A sum of squares for spinless fermions on two squares that share a corner

The c are fermion operators, and n = c†c. There are N particles. Enclose the lowest eigenvalue E₀ of
  (a) H = −2n₁n₂ − 2n₁n₃ − 2n₂n₄ − 2n₃n₄ − 2n₄n₅ − 2n₄n₆ − 2n₅n₇ − 2n₆n₇ − (c†₁c₂ + c†₁c₃ + c†₂c₄ + c†₃c₄ + c†₄c₅ + c†₄c₆ + c†₅c₇ + c†₆c₇ + h.c.); N = 5
  (b) H = n₁n₂ + n₁n₃ − n₂n₄ − n₃n₄ − n₄n₅ − n₄n₆ + n₅n₇ + n₆n₇ − (c†₁c₂ + c†₁c₃ + c†₂c₄ + c†₃c₄ + c†₄c₅ + c†₄c₆ + c†₅c₇ + c†₆c₇ + h.c.); N = 5

Bounds are rounded outwards (lower ones down, upper ones up). Unless stated otherwise, percentages come from the rounded numbers as printed.

(a) The aim is to write the energy as a constant plus squares A†A, whose means cannot be negative. H is unchanged by complex conjugation and the site permutations (1 7)(2 5 3 6) and (2 3). Average the ground state over the group that these generate, and write ≃ between operators that then have equal means. Then H ≃ −8c†₁c₂ − 8c†₂c₄ − 8n₁n₂ − 8n₂n₄. Take
  A₁ = 9n₁c†₃ + 8n₃c†₁
    A₁†A₁ = 81n₁ + 64n₃ − 145n₁n₃ − (72c†₁c₃ + h.c.) ≃ 81n₁ + 64n₂ − 144c†₁c₂ − 145n₁n₂
  A₂ = c†₆ + 2n₄c†₆ + 4n₆c†₄
    A₂†A₂ = 1 + 8n₄ + 15n₆ − 24n₄n₆ − (12c†₄c₆ + h.c.) ≃ 1 + 15n₂ + 8n₄ − 24c†₂c₄ − 24n₂n₄
  (Σn − 5) ≃ −5 + 2n₁ + 4n₂ + n₄, whose mean is 0
Let W = 2A₁†A₁ + 12A₂†A₂ − 77(Σn − 5), and compare it with the energy term by term:
operator | coefficient in W | in 36H
c†₁c₂ | 2·(−144) = −288 | −288
c†₂c₄ | 12·(−24) = −288 | −288
n₁n₂ | 2·(−145) = −290 | −288
n₂n₄ | 12·(−24) = −288 | −288
n₂ | 2·64 + 12·15 − 77·4 = 0 | 0
n₁ | 2·81 − 77·2 = 8 | 0
n₄ | 12·8 − 77 = 19 | 0
1 | 12 − 77·(−5) = 397 | 0
So 36H ≃ W − 397 − 8n₁ − 19n₄ + 2n₁n₂. As ⟨W⟩ ≥ 0 and products of n's have means in [0, 1] and the other terms in [−½, ½], E₀ ≥ (−397 − 8 − 19)/36 = −106/9 ≥ −11.7778.

For an upper bound, take the product (unnormalized; a ket lists its sites' occupations, and its own creation operators stand in the order of those sites):
  2|1110⟩ + 5|1101⟩ − 5|1011⟩ − 6|0111⟩ on sites 1, 2, 3 and 4, with ⟨c†₁c₂⟩ = ⟨c†₁c₃⟩ = 1/3, ⟨c†₂c₄⟩ = ⟨c†₃c₄⟩ = 1/9, ⟨n₁n₂⟩ = ⟨n₁n₃⟩ = 29/90, ⟨n₂n₄⟩ = ⟨n₃n₄⟩ = 61/90, ⟨n₄⟩ = 43/45
  4|110⟩ + 3|101⟩ − 3|011⟩ on sites 5, 6 and 7, with ⟨c†₅c₇⟩ = ⟨c†₆c₇⟩ = 6/17, ⟨n₅⟩ = ⟨n₆⟩ = 25/34, ⟨n₅n₇⟩ = ⟨n₆n₇⟩ = 9/34
The blocks are created one after another. Between two of them, hopping has mean 0, and densities are independent. This gives −4·(1/3) − 4·(1/9) − 4·(6/17) = −488/153 from the hopping and −4·(29/90) − 4·(61/90) − 4·(43/45)·(25/34) − 4·(9/34) = −1204/153 from the interaction. So ⟨H⟩ = −188/17 ≤ −11.0588.

Hence −11.7778 ≤ E₀ ≤ −11.0588, a gap of 23% of the energy that the trial state gains by hopping (3.190). Numerically (uncertified) E₀ ≈ −11.3485, so the lower bound has 60% of the slack. Of the unrounded lower bound's slack in the ground state, in shares rounded to add up, the squares in turn hold 11%, 50%, and the leftover terms 39%.

(b) Average as before. Then H ≃ −8c†₁c₂ − 8c†₂c₄ + 4n₁n₂ − 4n₂n₄. Take
  A₁ = 3c†₂ + 2c†₃ + 4c†₄ − 3n₁c†₂ + 2n₂c†₄
    A₁†A₁ = 29 − 9n₁ + 11n₂ − 4n₃ − 16n₄ + 9n₁n₂ − 20n₂n₄ − (6c†₂c₃ + 18c†₂c₄ + 8c†₃c₄ − 6n₁c†₂c₃ − 18n₁c†₂c₄ + 4n₂c†₃c₄ + h.c.) ≃ 29 − 9n₁ + 7n₂ − 16n₄ − 12c†₂c₃ − 52c†₂c₄ + 9n₁n₂ − 20n₂n₄ + 12n₁c†₂c₃ + 36n₁c†₂c₄ − 8n₂c†₃c₄
  A₂ = 5 + 14n₁ − 4n₂ − 9c†₁c₂ − 6c†₁c₃ − 10c†₃c₄ + 2n₁n₃
    A₂†A₂ = 25 + 336n₁ + 57n₂ + 36n₃ + 100n₄ − 193n₁n₂ + 44n₁n₃ − 100n₃n₄ − 16n₁n₂n₃ − (171c†₁c₂ + 114c†₁c₃ − 54c†₂c₃ + 50c†₃c₄ + 54n₁c†₂c₃ + 160n₁c†₃c₄ − 24n₂c†₁c₃ − 40n₂c†₃c₄ + 18n₃c†₁c₂ − 90c†₁c†₄c₃c₂ + h.c.) ≃ 25 + 336n₁ + 93n₂ + 100n₄ − 570c†₁c₂ + 108c†₂c₃ − 100c†₂c₄ − 149n₁n₂ − 100n₂n₄ − 108n₁c†₂c₃ − 320n₁c†₂c₄ + 12n₂c†₁c₃ + 80n₂c†₃c₄ − 16n₁n₂n₃
  A₃ = c†₅c†₇ (a Q condition, as squares of pairs c†c† are called)
    A₃†A₃ = 1 − n₅ − n₇ + n₅n₇ ≃ 1 − n₁ − n₂ + n₁n₂
  (Σn − 5) ≃ −5 + 2n₁ + 4n₂ + n₄, whose mean is 0
Let W = 9A₁†A₁ + A₂†A₂ + 356A₃†A₃ + 50(Σn − 5):
operator | in W | in 72H
c†₁c₂ | −570 | −576
c†₂c₄ | 9·(−52) − 100 = −568 | −576
n₁n₂ | 9·9 − 149 + 356 = 288 | 288
n₂n₄ | 9·(−20) − 100 = −280 | −288
n₂ | 9·7 + 93 + 356·(−1) + 50·4 = 0 | 0
c†₂c₃ | 9·(−12) + 108 = 0 | 0
n₁c†₂c₃ | 9·12 − 108 = 0 | 0
n₂c†₃c₄ | 9·(−8) + 80 = 8 | 0
n₄ | 9·(−16) + 100 + 50 = 6 | 0
n₁c†₂c₄ | 9·36 − 320 = 4 | 0
n₁ | 9·(−9) + 336 + 356·(−1) + 50·2 = −1 | 0
n₂c†₁c₃ | 12 | 0
n₁n₂n₃ | −16 | 0
1 | 9·29 + 25 + 356 + 50·(−5) = 392 | 0
So 72H ≃ W − 392 + n₁ − 6n₄ − 6c†₁c₂ − 8c†₂c₄ − 8n₂n₄ − 4n₁c†₂c₄ − 12n₂c†₁c₃ − 8n₂c†₃c₄ + 16n₁n₂n₃. Thus E₀ ≥ (−392 − 6 − 3 − 4 − 8 − 2 − 6 − 4)/72 = −425/72 ≥ −5.9028.

For an upper bound, take the product:
  |1110⟩ + 3|1101⟩ − 3|1011⟩ − 7|0111⟩ on sites 1, 2, 3 and 4, with ⟨c†₁c₂⟩ = ⟨c†₁c₃⟩ = 21/68, ⟨c†₂c₄⟩ = ⟨c†₃c₄⟩ = 3/68, ⟨n₁n₂⟩ = ⟨n₁n₃⟩ = 5/34, ⟨n₂n₄⟩ = ⟨n₃n₄⟩ = 29/34, ⟨n₄⟩ = 67/68
  3|110⟩ + |101⟩ − |011⟩ on sites 5, 6 and 7, with ⟨c†₅c₇⟩ = ⟨c†₆c₇⟩ = 3/11, ⟨n₅⟩ = ⟨n₆⟩ = 10/11, ⟨n₅n₇⟩ = ⟨n₆n₇⟩ = 1/11
This gives −4·(21/68) − 4·(3/68) − 4·(3/11) = −468/187 from the hopping and 2·(5/34) − 2·(29/34) − 2·(67/68)·(10/11) + 2·(1/11) = −565/187 from the interaction. So ⟨H⟩ = −1033/187 ≤ −5.5240.

Hence −5.9028 ≤ E₀ ≤ −5.5240, a gap of 15% of the energy that the trial state gains by hopping (2.503). Numerically E₀ ≈ −5.6083, so the lower bound has 78% of the slack. The squares hold 13%, 18%, under 1%, and the leftover terms 69%.